A characteristic polynomial for atoms coupled to cavities on an open chain of three sites

The bonds ⟨ij⟩ are 1–2, 2–3. N bosonic excitations hop by −Σ t(bᵢ†bⱼ + bⱼ†bᵢ). On sites 1 and 3 a two-level atom holds at most one, at energy δ, and elsewhere a cavity holds any number, at energy 0. Enclose the lowest eigenvalue E₀ for
  (a) N = 3; t = 1; δ = 0
  (b) N = 3; t = 3; δ = 4
  (c) N = 3; t = 1; δ = −2
  (d) N = 3; t = 1; δ = 4

Bounds are rounded outwards (lower ones down, upper ones up). Percentages come from the rounded numbers as printed.

(a) Use the symmetric wavefunction ψ of the N positions, labelled by the sites' occupations. A hop from a site with n bosons then carries a factor n. No off-diagonal element is positive, so by Perron–Frobenius some ground state is nonnegative and has every symmetry. Up to the site permutation (1 3), the amplitudes (with their weights) are ψ₁ on 120 (6), ψ₂ on 111 (6), ψ₃ on 030 (1). The weight w counts the configurations that share an amplitude, times N!/Π nᵢ!. H is symmetric for the squared norm Σ wψ², and ⟨H⟩ = Σ wψ(Hψ)/Σ wψ². On the amplitudes, H acts as
  (Hψ)₁ = −2ψ₂ − ψ₃
  (Hψ)₂ = −2ψ₁
  (Hψ)₃ = −6ψ₁
The sums of the principal minors, size by size, are 0; −4 − 6 = −10; 0. So q(x) = det(x − H) = x³ − 10x = x(x² − 10). The lowest root is E₀ = −√10 ≈ −3.1623.

(b) Now
  (Hψ)₁ = 4ψ₁ − 6ψ₂ − 3ψ₃
  (Hψ)₂ = −6ψ₁ + 8ψ₂
  (Hψ)₃ = −18ψ₁
The minors add to 4 + 8 = 12; −4 − 54 = −58; −432. So q(x) = x³ − 12x² − 58x + 432.

Expand about a whole number just below the spectrum: q(−7 + u) = u³ − 33u² + 257u − 93. The roots u are real because H is Hermitian, and positive because the signs alternate. With cₖ the coefficient of uᵏ, Σ 1/u = −c₁/c₀ and Σ 1/u² = (c₁² − 2c₀c₂)/c₀², and each sum exceeds the term of the lowest root. Σ 1/u = 257/93 gives E₀ ≥ −6.6382 (Newton's step), and Σ 1/u² = (257² − 2·93·33)/93² gives E₀ ≥ −7 + 93/√59911 ≥ −6.6201. The quotient of the sums is a weighted mean of the roots, so E₀ ≤ −7 + 257·93/59911 ≤ −6.6010. The trial state ψ = (3, 1, 8) has Hψ = (−18, −10, −54) and ⟨H⟩ = (−324 − 60 − 432)/(54 + 6 + 64) = −204/31 ≤ −6.5806.

Hence −6.6201 ≤ E₀ ≤ −6.6010, a gap of 0.29% of the upper bound's depth below the best unsymmetrized configuration (at 0). Numerically (uncertified) E₀ ≈ −6.6198, so the upper bound has 98% of the slack.

(c) Now
  (Hψ)₁ = −2ψ₁ − 2ψ₂ − ψ₃
  (Hψ)₂ = −2ψ₁ − 4ψ₂
  (Hψ)₃ = −6ψ₁
The minors add to −2 − 4 = −6; 4 − 6 = −2; 24. So q(x) = x³ + 6x² − 2x − 24.

Now q(−6 + u) = u³ − 12u² + 34u − 12. Σ 1/u = 17/6 gives E₀ ≥ −5.6471, and Σ 1/u² = (34² − 2·12·12)/12² gives E₀ ≥ −6 + 12/√868 ≥ −5.5927. Their quotient gives E₀ ≤ −6 + 34·12/868 ≤ −5.5299. The trial state ψ = (4, 5, 4) has Hψ = (−22, −28, −24) and ⟨H⟩ = (−528 − 840 − 96)/(96 + 150 + 16) = −732/131 ≤ −5.5877.

Hence −5.5927 ≤ E₀ ≤ −5.5877, a gap of 0.31% of the trial energy's depth below the best unsymmetrized configuration (at −4). Numerically E₀ ≈ −5.58966, so the lower bound has 61% of the slack.

(d) Now
  (Hψ)₁ = 4ψ₁ − 2ψ₂ − ψ₃
  (Hψ)₂ = −2ψ₁ + 8ψ₂
  (Hψ)₃ = −6ψ₁
The minors add to 4 + 8 = 12; 28 − 6 = 22; −48. So q(x) = x³ − 12x² + 22x + 48.

Now q(−2 + u) = u³ − 18u² + 82u − 52. Σ 1/u = 41/26 gives E₀ ≥ −1.3659, and Σ 1/u² = (82² − 2·52·18)/52² gives E₀ ≥ −2 + 52/√4852 ≥ −1.2535. Their quotient gives E₀ ≤ −2 + 82·52/4852 ≤ −1.1211. The trial state ψ = (1, 0, 5) has Hψ = (−1, −2, −6) and ⟨H⟩ = (−6 − 30)/(6 + 25) = −36/31 ≤ −1.1612.

Hence −1.2535 ≤ E₀ ≤ −1.1612, a gap of 7.9% of the trial energy's depth below the best unsymmetrized configuration (at 0). Numerically E₀ ≈ −1.2464, so the upper bound has 92% of the slack.